Weighted clusters for a compass-type model on an eight-coordinated cubic net

Spins 1/2 with Pauli matrices σ = (X, Y, Z) sit on an infinite eight-coordinated cubic net. Its 3D cell has six sites (A1 to A6), and A2(0,1,0) is A2 shifted by (0,1,0) cells. Each cell's 24 bonds are equivalent, with K = 1: x-bonds A1–A2(0,1,0), A1–A3(1,0,0), A1–A4(1,0,1), A1–A5(0,1,0), A2–A3(0,0,1), A2–A5, A2–A6(1,1,1), A3–A4(0,0,1), A3–A6(1,1,0), A4–A5, A4–A6, A5–A6; y-bonds A1–A2, A1–A3, A1–A4(1,1,1), A1–A5(1,1,0), A2–A3, A2–A5(0,0,1), A2–A6(1,0,1), A3–A4, A3–A6(0,1,0), A4–A5(0,0,−1), A4–A6(0,1,0), A5–A6(1,0,0).
H = Σ K σᵞᵢσᵞⱼ counts each bond once. Here γ is the bond's own axis. Bound the ground-state energy per site, e.

Bounds are rounded outwards (lower ones down, upper ones up). Gaps and percentages come from the printed numbers.

Let k be the mean of ⟨σᵞσᵞ⟩ over the bonds. Then e = 4k. A symmetry that permutes the bonds' axes permutes X, Y and Z with them, by a rotation that includes time reversal if the permutation is odd. A site's half of its bonds splits by axis into anticommuting sums, with norms (2, 2) at A1. Their squares add, so e ≥ −√(2² + 2²) ≥ −2.8285.

Any state bounds e from above. These repeat a unit along the given cell vectors, perhaps with commuting or disjoint gates on top, so that interval arithmetic can evaluate them on the infinite lattice.
optimized unit | repeated by | e ≤
six unentangled spins | (1,0,0) (0,1,0) (0,0,1) | −1 + 10⁻⁶
six spins with 24 commuting gates exp(−iθSᶻSᶻ), one a bond, in local axes | (1,0,0) (0,1,0) (0,0,1) | −1.0858
one 16-site and one 8-site cluster | (1,1,−2) (1,0,1) (0,1,1) | −1.0730
one 16-site and one 8-site cluster joined by six 4-site gates | (1,1,−2) (1,0,1) (0,1,1) | −1.0897

For Anderson's cluster bound, spread one cell's total coupling, 24 for k, over the matching terms in a cluster, to make an operator W. Averaged over its symmetry copies, ⟨W⟩ = 6e in the ground state, so e ≥ λ/6 for its lowest eigenvalue λ. The weights can be tuned, and other terms added with weights that cancel over equivalent places, since neither changes that average. These are six of 50 clusters tried with tuned weights, each the best trade-off of bound and simplicity in its size range, except V, picked as a weaker contrast:
I, a triangle with two of its 18 neighbours: A1, A2(0,1,0), A5(0,1,0), A3(0,1,1), A6(1,2,1)
II, a bond with five of its 13 neighbours: A1, A2(0,1,0), A5(0,1,0), A3, A3(0,1,0), A2, A1(0,1,0)
III, a square with four of its 16 neighbours: A1, A3, A6(1,1,0), A5(0,1,0), A2, A2(0,1,0), A2(0,0,−1), A2(0,1,−1)
IV, a bond with nine of its 13 neighbours: A1, A2(0,1,0), A5(0,1,0), A4(1,1,1), A6(1,1,1), A5(1,1,0), A5(0,1,1), A2, A1(0,1,0), A3, A3(0,1,0)
V, A1 with its eight neighbours and two further sites: A1, A2, A3, A2(0,1,0), A3(1,0,0), A5(0,1,0), A4(1,0,1), A5(1,1,0), A4(1,1,1), A6(1,1,0), A6(1,1,1)
VI, a bond with nine of its 13 neighbours and one further site: A1, A2(0,1,0), A5(0,1,0), A4(1,1,1), A6(1,1,1), A5(1,1,1), A5(1,1,0), A5(0,1,1), A2, A1(0,1,0), A3, A3(0,1,0)

The table has certified lower bounds on e, with the number of free weights in brackets. The gap is from a row's best bound to the best trial state's energy, relative to that energy's magnitude, 1.0897.
cluster | sites | bonds | equal weights | tuned weights | added pair terms | added four-site terms | gap | seconds
I | 5 | 6 | −1.3334 | −1.3334 (1) | −1.3334 (4) | none free | 22% | <0.1
II | 7 | 9 | −1.3334 | −1.3334 (4) | −1.3334 (18) | −1.3334 (68) | 22% | 0.4
III | 8 | 12 | −1.3334 | −1.3334 (1) | −1.3334 (3) | none free | 22% | 0.7
IV | 11 | 18 | −1.6698 | −1.3230 (9) | −1.3201 (62) | not run | 21% | 12
V | 11 | 20 | −1.7045 | −1.3334 (2) | −1.3334 (12) | not run | 22% | 1
VI | 12 | 20 | −1.5084 | −1.3017 (10) | −1.2969 (78) | not run | 19% | 14
On VI, tuned weights close 49% of the gap from −1.5084 and added pair terms 1.1%.

Number the sites of VI from 1 to 12. Each row's terms share its weight evenly.
for | terms | equal weight | mean in a ground state of that W | tuned weight
k | 1–2 | 1.2 | −0.040 | 2.42
k | 1–3, 2–3 | 2.4 | −0.386 | 3.67
k | 1–4, 2–5 | 2.4 | −0.035 | 3.35
k | 1–7, 2–8 | 2.4 | −0.859 | 2.71
k | 1–9, 2–10 | 2.4 | −0.043 | 1.85
k | 1–11, 2–12 | 2.4 | −0.859 | 1.87
k | 4–5 | 1.2 | 0.729 | 1.35
k | 4–6, 5–6 | 2.4 | −0.864 | 2.21
k | 4–7, 5–8 | 2.4 | −0.059 | 2.78
k | 4–10, 5–9 | 2.4 | −0.958 | 0.23
k | 9–11, 10–12 | 2.4 | −0.052 | 1.56
Equal weights let k be −0.958 on 4–10 but 0.729 on the equivalent 4–5. Tuning gives these two terms the weights 0.12 and 1.4, and both means become −0.325 in a mixture of the tuned W's lowest states. With these rounded weights, interval Cholesky factorization proves W ≥ −7.8123, so e ≥ −1.3021. The table's −1.3017 comes from a separate certificate, with the weights tuned to seven decimals.

That optimum still tells apart operators that the lattice makes equivalent. Added terms equalize the set below, the best of up to four tried, using three of the 68 further free weights.
added terms | mean beforehand | weight
X₄X₉, X₅X₁₀ | 0.301 | 0.028
Y₄Y₉, Y₅Y₁₀ | 0.160 | −0.127
X₇X₁₁, X₈X₁₂ | 0.007 | 0
Y₇Y₁₁, Y₈Y₁₂ | 0.305 | 0.099
The eleven earlier weights are now 2.386, 3.603, 3.237, 2.77, 1.787, 1.96, 1.435, 2.282, 2.781, 0.212, 1.547. With this rounding, W ≥ −7.8003, so e ≥ −1.3001, a gain of 0.002. The table's −1.2969 comes from a separate certificate, with all 78 free weights tuned to seven decimals.

The best lower bound is the table's entry for VI with added pair terms, whose certificate isn't printed. So −1.2969 ≤ e ≤ −1.0897, which is 0.0897 to 0.2969 below the unentangled state's −1. Diagonalizing 12 sites with periods (1,1,0) (1,0,1) (0,1,1) gives an uncertified −1.1599.